Contact forces on a line: energy bounds for AAB, AAAB, AAAAB and AAAAAB with masses 6 : 1

Particles on a continuous line, at zero total momentum, have H = Σpᵢ²/2mᵢ − Σgᵢⱼ δ(xᵢ − xⱼ), with ħ = 1, masses m_A = 6 and m_B = 1, and couplings g_AA = 1 and g_AB = 3. Like particles are bosons. Bound the bottom E of the spectrum of AAB, AAAB, AAAAB and AAAAAB, and test its stability.

Bounds given as decimals are rounded outwards (lower ones down, upper ones up), and decimal values of ε down. Percentages come from the printed numbers.

Pairs. If the kinetic energy is shared out as Σaᵢⱼpᵢⱼ², with pᵢⱼ conjugate to xᵢ − xⱼ, each attractive pair contributes at least −g²/4a. With μ the reduced mass, the naive a = 1/[2μ(N − 1)], for N particles, drops the pairs' overall motion, and Hall and Post's a = (mᵢ + mⱼ)/(2μΣm) does not. Their optimized version also mixes spectators' momenta into each pᵢⱼ (particles are numbered alphabetically). Percentages are gaps to the best upper bound, relative to its size.
For AAB, the attractive pairs AA and AB get a = (1/12, 7/24) and E ≥ −3 + 2 × (−54/7) = −129/7 (44%), or a = (2/13, 49/156) and E ≥ −13/8 + 2 × (−351/49) ≥ −15.96 (25%). With p₁₂ = (p₁ − p₂)/2 and p₁₃ = (p₁ − p₃)/2 + (1/5)p₂, the shares can be a = (0.09919, 0.3748), rounded down, and E ≥ −14.53 (14%).
For AAAB, the attractive pairs AA and AB get a = (1/18, 7/36) and E ≥ 3 × (−9/2) + 3 × (−81/7) = −675/14 (71%), or a = (2/19, 49/228) and E ≥ 3 × (−19/8) + 3 × (−513/49) ≥ −38.54 (37%). With p₁₂ = (p₁ − p₂)/2 and p₁₄ = (p₁ − p₄)/2 + (3/16)(p₂ + p₃), the shares can be a = (0.07456, 0.2807), rounded down, and E ≥ −34.11 (21%).
For AAAAB, the attractive pairs AA and AB get a = (1/24, 7/48) and E ≥ 6 × (−6) + 4 × (−108/7) = −684/7 (90%), or a = (2/25, 49/300) and E ≥ 6 × (−25/8) + 4 × (−675/49) ≥ −73.86 (43%). With p₁₂ = (p₁ − p₂)/2 and p₁₅ = (p₁ − p₅)/2 + (2/11)(p₂ + p₃ + p₄), the shares can be a = (0.06059, 0.2246), rounded down, and E ≥ −64.83 (26%).
For AAAAAB, the attractive pairs AA and AB get a = (1/30, 7/60) and E ≥ 10 × (−15/2) + 5 × (−135/7) = −1200/7 (103%), or a = (2/31, 49/372) and E ≥ 10 × (−31/8) + 5 × (−837/49) ≥ −124.16 (47%). With p₁₂ = (p₁ − p₂)/2 and p₁₆ = (p₁ − p₆)/2 + (1/6)(p₂ + p₃ + p₄ + p₅), the shares can be a = (0.049586, 0.19214), rounded down, and E ≥ −108.97 (29%).

Orderings. Cut space into the orderings of the particles, and split each contact's g into shares y and y′ for the two orderings that meet there. In one ordering, give the particles numbers u that step up by y from left to right. Completing the squares |∂ᵢΨ + 2mᵢuᵢΨ|², with Σmu shifted to 0, absorbs those shares and leaves the energy ε = −2[Σmu² − (Σmu)²/Σm], so E ≥ min ε. One choice is y = g/2. Another is Barta's, 2mᵢuᵢ = −∂ᵢ ln ψ for ψ = exp(−Σκᵢⱼ|xᵢ − xⱼ|) with κ = μg, and then ε is ψ's local energy. Mirror images are counted together.
For AAB, κ = 3 (AA) and 18/7 (AB).
ordering | ε for y = g/2 | 2mu from ψ | its ε
AAB | −93/13 | −39/7, 3/7, 36/7 | −1551/98
ABA | −54 | −39/7, 0, 39/7 | −507/98
Halving is limited by ABA, where u = (0, 3/2, 3) and E ≥ −2[225/4 − (39/2)²/13] = −54 (322%). Barta's choice is limited by AAB, and gives E ≥ −1551/98 (24%).
For AAAB, κ = 3 (AA) and 18/7 (AB).
ordering | ε for y = g/2 | 2mu from ψ | its ε
AAAB | −258/19 | −60/7, −18/7, 24/7, 54/7 | −1833/49
AABA | −1650/19 | −60/7, −18/7, 18/7, 60/7 | −789/49
Halving is limited by AABA, where u = (0, 1/2, 2, 7/2) and E ≥ −2[79 − 26²/19] = −1650/19 (208%). Barta's choice is limited by AAAB, and gives E ≥ −1833/49 (33%).
For AAAAB, κ = 3 (AA) and 18/7 (AB).
ordering | ε for y = g/2 | 2mu from ψ | its ε
AAAAB | −618/25 | −81/7, −39/7, 3/7, 45/7, 72/7 | −3435/49
AAABA | −2967/25 | −81/7, −39/7, 3/7, 36/7, 81/7 | −267/7
AABAA | −150 | −81/7, −39/7, 0, 39/7, 81/7 | −1347/49
Halving is limited by AABAA, where u = (0, 1/2, 2, 7/2, 4) and E ≥ −2[175 − 50²/25] = −150 (191%). Barta's choice is limited by AAAAB, and gives E ≥ −3435/49 (36%).
For AAAAAB, κ = 3 (AA) and 18/7 (AB).
ordering | ε for y = g/2 | 2mu from ψ | its ε
AAAAAB | −1305/31 | −102/7, −60/7, −18/7, 24/7, 66/7, 90/7 | −5655/49
AAAABA | −4785/31 | −102/7, −60/7, −18/7, 24/7, 54/7, 102/7 | −3567/49
AAABAA | −6525/31 | −102/7, −60/7, −18/7, 18/7, 60/7, 102/7 | −2523/49
Halving is limited by AAABAA, where u = (0, 1/2, 1, 5/2, 4, 9/2) and E ≥ −2[925/4 − (125/2)²/31] = −6525/31 (150%). Barta's choice is limited by AAAAAB, and gives E ≥ −5655/49 (37%).

Best shares. Maximizing min ε, with y + y′ ≥ g at each contact, is a convex problem, whose solution is rounded here. The last column compares its multipliers with the orderings' probabilities in the best one-term trial state, each rounded so that they add up to 1. For AAB:
ordering | y | ε | probability
AAB | 0.5, 2.26 | −13.14 | 0.793 / 0.731
ABA | 0.74, 0.74 | −13.15 | 0.207 / 0.269
So E ≥ −13.15, and with six decimals in y, E ≥ −13.14 (2.7%, 0.05 s).
For AAAB:
ordering | y | ε | probability
AAAB | 0.5, 0.5, 2.98 | −28.95 | 0.670 / 0.593
AABA | 0.5, 1.5, 0.02 | −29.12 | 0.330 / 0.407
So E ≥ −29.12, and with six decimals in y, E ≥ −29.01 (2.9%, 0.02 s).
For AAAAB:
ordering | y | ε | probability
AAAAB | 0.5, 0.5, 0.5, 3.69 | −52.86 | 0.585 / 0.501
AAABA | 0.5, 0.5, 2.23, −0.69 | −52.92 | 0.288 / 0.339
AABAA | 0.5, 0.77, 0.77, 0.5 | −52.94 | 0.127 / 0.160
So E ≥ −52.94, and with six decimals in y, E ≥ −52.89 (2.6%, 0.02 s).
For AAAAAB:
ordering | y | ε | probability
AAAAAB | 0.5, 0.5, 0.5, 0.5, 4.39 | −86.23 | 0.521 / 0.451
AAAABA | 0.5, 0.5, 0.5, 2.95, −1.39 | −86.52 | 0.261 / 0.291
AAABAA | 0.5, 0.5, 1.5, 0.05, 0.5 | −85.94 | 0.218 / 0.258
So E ≥ −86.52, and with six decimals in y, E ≥ −86.25 (2.3%, 0.02 s).

Upper bounds. The state exp(−Σ c × gap between neighbours) is continuous if each rate c depends only on the two groups that the gap separates, and an ordering then has weight Π1/c, as does its mirror image.
For AAB, ψ has c = 39/7 (A|AB) and 36/7 (B|AA), and the weighted mean of its ε gives E ≤ −12.46. Rates (6.4, 4.7) give −12.72, and a sum of six such terms gives −12.80 (0.1 s).
For AAAB, ψ has c = 60/7 (A|AAB), 54/7 (B|AAA) and 78/7 (AA|AB), and the weighted mean of its ε gives E ≤ −519/19. Rates (9.9, 6.8, 12) give −28.05, and a sum of six such terms gives −28.18 (1.0 s).
For AAAAB, ψ has c = 81/7 (A|AAAB), 72/7 (B|AAAA), 120/7 (AA|AAB) and 117/7 (AB|AAA), and the weighted mean of its ε gives E ≤ −49.91. Rates (13, 8.8, 19, 18) give −51.25, and a sum of six such terms gives −51.54 (2.3 s).
For AAAAAB, ψ has c = 102/7 (A|AAAAB), 90/7 (B|AAAAA), 162/7 (AA|AAAB), 156/7 (AB|AAAA) and 180/7 (AAA|AAB), and the weighted mean of its ε gives E ≤ −81.76. Rates (17, 11, 26, 23, 28) give −84.04, and a sum of six such terms gives −84.29 (1.8 s).

Result. The same method bounds the fragments, whose energies are the break-up thresholds. For AAB, −13.14 ≤ E ≤ −12.80. The thresholds obey E(AB) ≥ −27/7 and E(AA) ≥ −3/2, so AAB is stable by at least 8.9. For AAAB, −29.01 ≤ E ≤ −28.18. The thresholds obey E(AAB) ≥ −13.14, E(AAA) ≥ −6.00 and E(AB) + E(AA) ≥ −5.36, so AAAB is stable by at least 15. For AAAAB, −52.89 ≤ E ≤ −51.54. The thresholds obey E(AAAB) ≥ −29.01, E(AAAA) ≥ −15.00, E(AAB) + E(AA) ≥ −14.64 and E(AAA) + E(AB) ≥ −9.86, so AAAAB is stable by at least 22. For AAAAAB, −86.25 ≤ E ≤ −84.29. The thresholds obey E(AAAAB) ≥ −52.89, E(AAAB) + E(AA) ≥ −30.51, E(AAAAA) ≥ −30.00 and E(AAB) + E(AAA) ≥ −19.14, and the rest are no lower than the last, so AAAAAB is stable by at least 31.